Stretching zero-point energy of 4-aminooxazole

Consider the 4 bonds to hydrogen of 4-aminooxazole (SMILES Nc1cocn1), leaving out all other motion: 1 is N–H (1.014 Å, a = 2.14 Å⁻¹); 2 is N–H (1.015 Å, a = 2.13 Å⁻¹); 3 is C–H (1.089 Å, a = 1.88 Å⁻¹); 4 is C–H (1.084 Å, a = 1.89 Å⁻¹). With Δrᵢ a bond's extension and aᵢ its Morse parameter, let xᵢ = aᵢΔrᵢ ∈ ℝ, pᵢ = −i∂/∂xᵢ and yᵢ = 1 − exp(−xᵢ). Wilson's kinetic matrix and B3LYP/def2-SVP force constants, rounded and without couplings under 0.4%, give symmetric matrices g and f. In cm⁻¹, H = p·gp + y·fy, with

p·gp = 82.1p₁² + 81.3p₂² + 64.1p₃² + 64.8p₄² − 4.2p₁p₂,
y·fy = 40300y₁² + 40400y₂² + 41600y₃² + 42100y₄².

Bound its lowest eigenvalue E. All claims are about this model, not about experiment.

Bounds, including any figure marked "at least", are rounded outwards (lower ones down, upper ones up); within lower bounds, ε and d·η/2 are rounded up, and the bonds' energies down. The percentages below come from the printed numbers.

Uncoupled, each bond would be a Morse oscillator with energy √(gᵢᵢfᵢᵢ) − gᵢᵢ/4, in all 1798.4390 + 1791.9995 + 1616.9355 + 1635.4900 = 6842.8640. Since |2gᵢⱼpᵢpⱼ| ≤ ε(gᵢᵢpᵢ² + gⱼⱼpⱼ²) for ε = |gᵢⱼ|/√(gᵢᵢgⱼⱼ), and likewise for f, paying for the cross terms leaves the shares (0.974, 0.974, 1, 1) of the gᵢᵢ and (1, 1, 1, 1) of the fᵢᵢ. So E ≥ 1775.17 + 1768.81 + 1616.93 + 1635.49 = 6796.4, and with one quantum in bond 3 the next level is at least 9934.12.

Completing a square with any vector field F(x) gives p·gp ≥ div F − F·g⁻¹F. Take F = N(y − η) for a matrix N with diagonal d, so that div F = Σdᵢ(1 − yᵢ), and put η = f⁻¹d/2. What remains is a quadratic form, and

E ≥ tr N − d·η/2 whenever f − Nᵀg⁻¹N ⪰ 0.

For N = diag(1795.4, 1788.8, 1632.9, 1651.6) that matrix has the pivots 1010, 5.19, 3.08, 4.59, and E ≥ 6868.7 − 72.02. The choice N = √(gf) makes the matrix vanish. Its trace is half the sum of the harmonic frequencies 3265.9, 3303.4, 3583.8, 3678.1, which before their rounding is at least 6915.6390. It has d = (1818.81, 1812.17, 1632.96, 1651.69) and η = (0.0226, 0.0224, 0.0196, 0.0196), whose unrounded values give d·η/2 ≤ 73.0683. A rounded version that passes the test exactly is N = [1818.81, −23.37, 0, 0; −23.31, 1812.17, 0, 0; 0, 0, 1632.96, 0; 0, 0, 0, 1651.69], which gives 6842.561.

From above, take the product of exp(−bᵢ(1 − mᵢ)xᵢ + bᵢyᵢ), with b = (22.16, 22.29, 25.48, 25.49) and means ⟨y⟩ = m = (0.0226, 0.0224, 0.0196, 0.0196). Its energy is 3385.218 (kinetic) + 3384.637 (variances) + 73.009 (m·fm). Ritz's method multiplies it by polynomials in y. Each distance below is to the best opposite bound, 6842.573049 or 6842.573050, relative to the anharmonic correction 73.0683.

method | bound | distance | time
N diagonal | ≥ 6796.68 | 63% | 30 ms
N on bonds that meet (6 entries) | ≥ 6842.5707 | 0.0032% | 20 ms
N full (16 entries) | ≥ 6842.5707 | 0.0032% | 3 ms
degree 0 (1 function) | ≤ 6842.87 | 0.41% | 20 ms
degree 2 (15 functions) | ≤ 6842.5775 | 0.0061% | 20 ms
degree 4 (70 functions) | ≤ 6842.573054 | 6.8×10⁻⁶% | 20 ms
degree 6 (210 functions) | ≤ 6842.573050 | 1.4×10⁻⁶% | 40 ms

Temple's inequality, with the variance 0.0003996 at degree 6 and the next level's bound 9934.12, gives E ≥ 6842.573049. That beats the full N. So 6842.573049 ≤ E ≤ 6842.573050 for 4-aminooxazole, and the uncoupled value is too high by at least 0.29.

Forcing some entries of N to zero, and maximizing its trace again, shows what the 5 kinds of pair with the largest |NᵢⱼNⱼᵢ| are worth; the loss is the fall in the lower bound. Couplings are relative to the geometric mean of the diagonal, and the correlation of the y's is the Ritz state's.

pairs | bonds | in g | in f | correlation | loss
(1,2) | N–H, N–H | −0.026 | 0 | −0.013 | 46
(1,3) | N–H, C–H | 0 | 0 | 0.000 | <0.3
(1,4) | N–H, C–H | 0 | 0 | 0.000 | <0.3
(2,3) | N–H, C–H | 0 | 0 | 0.000 | <0.3
(2,4) | N–H, C–H | 0 | 0 | 0.000 | <0.3

For other masses, recalculate the full N, and the Ritz value at degree 6 with b and m adapted to the new g. A deuteron on bond 1 makes g₁₁ = 43.83 and 6362.0425 ≤ E ≤ 6362.0456. A deuteron on bond 2 makes g₂₂ = 43.39 and 6363.5440 ≤ E ≤ 6363.5471. A deuteron on bond 3 makes g₃₃ = 34.56 and 6416.0349 ≤ E ≤ 6416.0372. A deuteron on bond 4 makes g₄₄ = 34.95 and 6411.3539 ≤ E ≤ 6411.3563. In this model deuterium therefore prefers bond 1 (N–H), by at least 1.4 cm⁻¹.

Gaps and ratios use the printed bounds unless stated. Intermediate decimals and uncertified values are each rounded from full precision. The final lower bound is from Temple's inequality. The rounded N that is printed proves less.